The order of the low levels of two electrons on charges 3/2, 1 and 3/2 (isosceles triangle with apex angle 90°, R = 1.25 bohr)

Two electrons move in the continuum around fixed point charges: X(1) and X(3) are each a distance R from X(2), at an angle of 90°, where R = 1.25. In atomic units Ĥ = h₁ + h₂ + 1/r₁₂, with h = −∇²/2 − (3/2)/r_X(1) − 1/r_X(2) − (3/2)/r_X(3). Energies omit the Coulomb energy among the centres, 2·(3/2)/1.25 + (9/4)/1.768 ≈ 3.673. The point group is C2v, with X(1) at (0, 0.88, −0.22), X(2) at (0, 0, 0.66) and X(3) at (0, −0.88, −0.22). Levels are numbered 1¹A₁, 2¹A₁, … in each sector. How much of their order can be proved?

Bounds are rounded outwards (lower ones down, upper ones up). Gaps come from the printed numbers.

The states of h below −0.413 are counted by the eigenvalues above 1 of its Birman–Schwinger kernel. Expanding that in 1518 Sturmians, with a bound on the rest, shows that eigenvalue number 30 is at most 0.958, so there are only 29: 12×a₁ + 7×b₂ + 7×b₁ + 3×a₂. Gaussian orbitals |i⟩ approximate those, and 5×a₁ + 2×b₂ + a₂ + 2×b₁ more allow for correlation. Bounds on their residuals prove h ≥ Σ eᵢ|i⟩⟨i| − 0.413(1 − P), where P projects on all 39. These are the main ones used below, with their radius about the centre of charge, their mean inverse distance from each kind of centre (which shows where they sit) and their e:

orbital | √⟨r²⟩ | ⟨1/r_X(1)⟩ | ⟨1/r_X(2)⟩ | e
1a₁ | 1.07 | 1.09 | 1.12 | −3.1406
1b₂ | 1.39 | 1.17 | 0.74 | −2.2755
2a₁ | 1.63 | 0.71 | 1.02 | −1.7138
1b₁ | 1.89 | 0.60 | 0.63 | −1.4715
3a₁ | 2.7 | 0.48 | 0.53 | −1.1949
4a₁ | 2.5 | 0.57 | 0.49 | −1.0170
2b₂ | 2.9 | 0.47 | 0.46 | −0.9441
3b₂ | 3.2 | 0.43 | 0.38 | −0.8901
1a₂ | 2.8 | 0.44 | 0.41 | −0.8864

Without repulsion a configuration has its bare energy, the sum of its e. A state with an electron outside P is only known to lie above −3.1406 − 0.413 = −3.5536, a ceiling on every bound from these orbitals. Bazley's projection restores part of the repulsion: by Cauchy–Schwarz, 1/r₁₂ is at least the operator that is (Q r₁₂ Q)⁻¹ on a set Q of configurations and 0 elsewhere, so that replacement lowers every level. Here Q holds all 1521 products, and the true Ĥ in the same space gives upper bounds (23 s). Each gap is relative to the level's distance below the one-electron ion at −3.139.

level | leading configuration (uncertified) | its bare energy | lower | upper | gap
1¹A₁ | (1a₁)² 96% | −3.1406 − 3.1406 = −6.2812 | −5.461 | −5.425 | 1.6%
1³B₂ | 1a₁ 1b₂ 99% | −3.1406 − 2.2755 = −5.4161 | −4.855 | −4.845 | 0.59%
1¹B₂ | 1a₁ 1b₂ 93% | −3.1406 − 2.2755 = −5.4161 | −4.534 | −4.475 | 4.4%
1³A₁ | 1a₁ 2a₁ 97% | −3.1406 − 1.7138 = −4.8544 | −4.303 | −4.292 | 0.95%
2¹A₁ | 1a₁ 2a₁ 88% | −3.1406 − 1.7138 = −4.8544 | −4.171 | −4.142 | 2.9%
1³B₁ | 1a₁ 1b₁ 96% | −3.1406 − 1.4715 = −4.6121 | −4.105 | −4.096 | 0.94%
1¹B₁ | 1a₁ 1b₁ 91% | −3.1406 − 1.4715 = −4.6121 | −4.030 | −4.009 | 2.4%
2³A₁ | 1a₁ 3a₁ 95% | −3.1406 − 1.1949 = −4.3355 | −3.940 | −3.933 | 0.88%
3¹A₁ | 1a₁ 3a₁ 76% | −3.1406 − 1.1949 = −4.3355 | −3.895 | −3.877 | 2.4%
4¹A₁ | (1b₂)² 57% | −2.2755 − 2.2755 = −4.5510 | −3.882 | −3.851 | 4.4%
3³A₁ | 1a₁ 4a₁ 87% | −3.1406 − 1.0170 = −4.1576 | −3.736 | −3.720 | 2.8%
2³B₂ | 1a₁ 2b₂ 60% | −3.1406 − 0.9441 = −4.0847 | −3.730 | −3.721 | 1.5%
2¹B₂ | 1a₁ 2b₂ 78% | −3.1406 − 0.9441 = −4.0847 | −3.718 | −3.704 | 2.5%
3³B₂ | 1a₁ 3b₂ 58% | −3.1406 − 0.8901 = −4.0307 | −3.677 | −3.666 | 2.1%
3¹B₂ | 1a₁ 3b₂ 77% | −3.1406 − 0.8901 = −4.0307 | −3.674 | −3.660 | 2.7%
5¹A₁ | 1a₁ 4a₁ 46% | −3.1406 − 1.0170 = −4.1576 | −3.674 | −3.636 | 7.6%
1¹A₂ | 1a₁ 1a₂ 86% | −3.1406 − 0.8864 = −4.0270 | −3.663 | −3.650 | 2.5%
1³A₂ | 1a₁ 1a₂ 88% | −3.1406 − 0.8864 = −4.0270 | −3.663 | −3.650 | 2.5%

The same calculation puts every other level at −3.632 or above, so exactly 10·1 + 8·3 = 34 states lie lower, counting each level's spin and spatial degeneracy. The proved order is 1¹A₁ < 1³B₂ < 1¹B₂ < 1³A₁ < 2¹A₁ < 1³B₁ < 1¹B₁ < 2³A₁ < {3¹A₁, 4¹A₁} < {3³A₁, 2³B₂} < 2¹B₂ < {3³B₂, 3¹B₂, 5¹A₁, 1¹A₂, 1³A₂}, with chains of overlapping enclosures in braces. Within braces, 3³B₂ lies below 1¹A₂ and 1³A₂. Repulsion puts 2³A₁ below 4¹A₁, although 1a₁ 3a₁ starts 0.2155 above (1b₂)².

Separate Temple–Lehmann bounds with correlated Gaussians narrow 1¹A₁ to [−5.42839563, −5.42838941], 1³B₂ to [−4.84576645, −4.84575966] and 1¹B₂ to [−4.4829937, −4.4829714].

Where one configuration makes up at least half of both a triplet and a singlet of the same symmetry, the best of these enclosures test Hund's rule. The means are those of the pure configuration in each spin:

configuration | levels | ⟨r₁₂⟩ | ⟨1/r₁₂⟩ | singlet − triplet | lower level
1a₁ 1b₂ | 1³B₂, 1¹B₂ | 1.94, 1.27 | 0.587, 1.05 | [0.36276596, 0.36279505] | triplet
1a₁ 2a₁ | 1³A₁, 2¹A₁ | 1.97, 1.61 | 0.587, 0.830 | [0.121, 0.161] | triplet
1a₁ 1b₁ | 1³B₁, 1¹B₁ | 2.14, 1.88 | 0.545, 0.686 | [0.066, 0.096] | triplet
1a₁ 3a₁ | 2³A₁, 3¹A₁ | 2.70, 2.64 | 0.431, 0.526 | [0.038, 0.063] | triplet
1a₁ 2b₂ | 2³B₂, 2¹B₂ | 2.86, 2.84 | 0.418, 0.456 | [0.003, 0.026] | triplet
1a₁ 3b₂ | 3³B₂, 3¹B₂ | 3.19, 3.17 | 0.376, 0.416 | [−0.008, 0.017] | undecided
1a₁ 1a₂ | 1³A₂, 1¹A₂ | 2.84, 2.82 | 0.416, 0.441 | [−0.013, 0.013] | undecided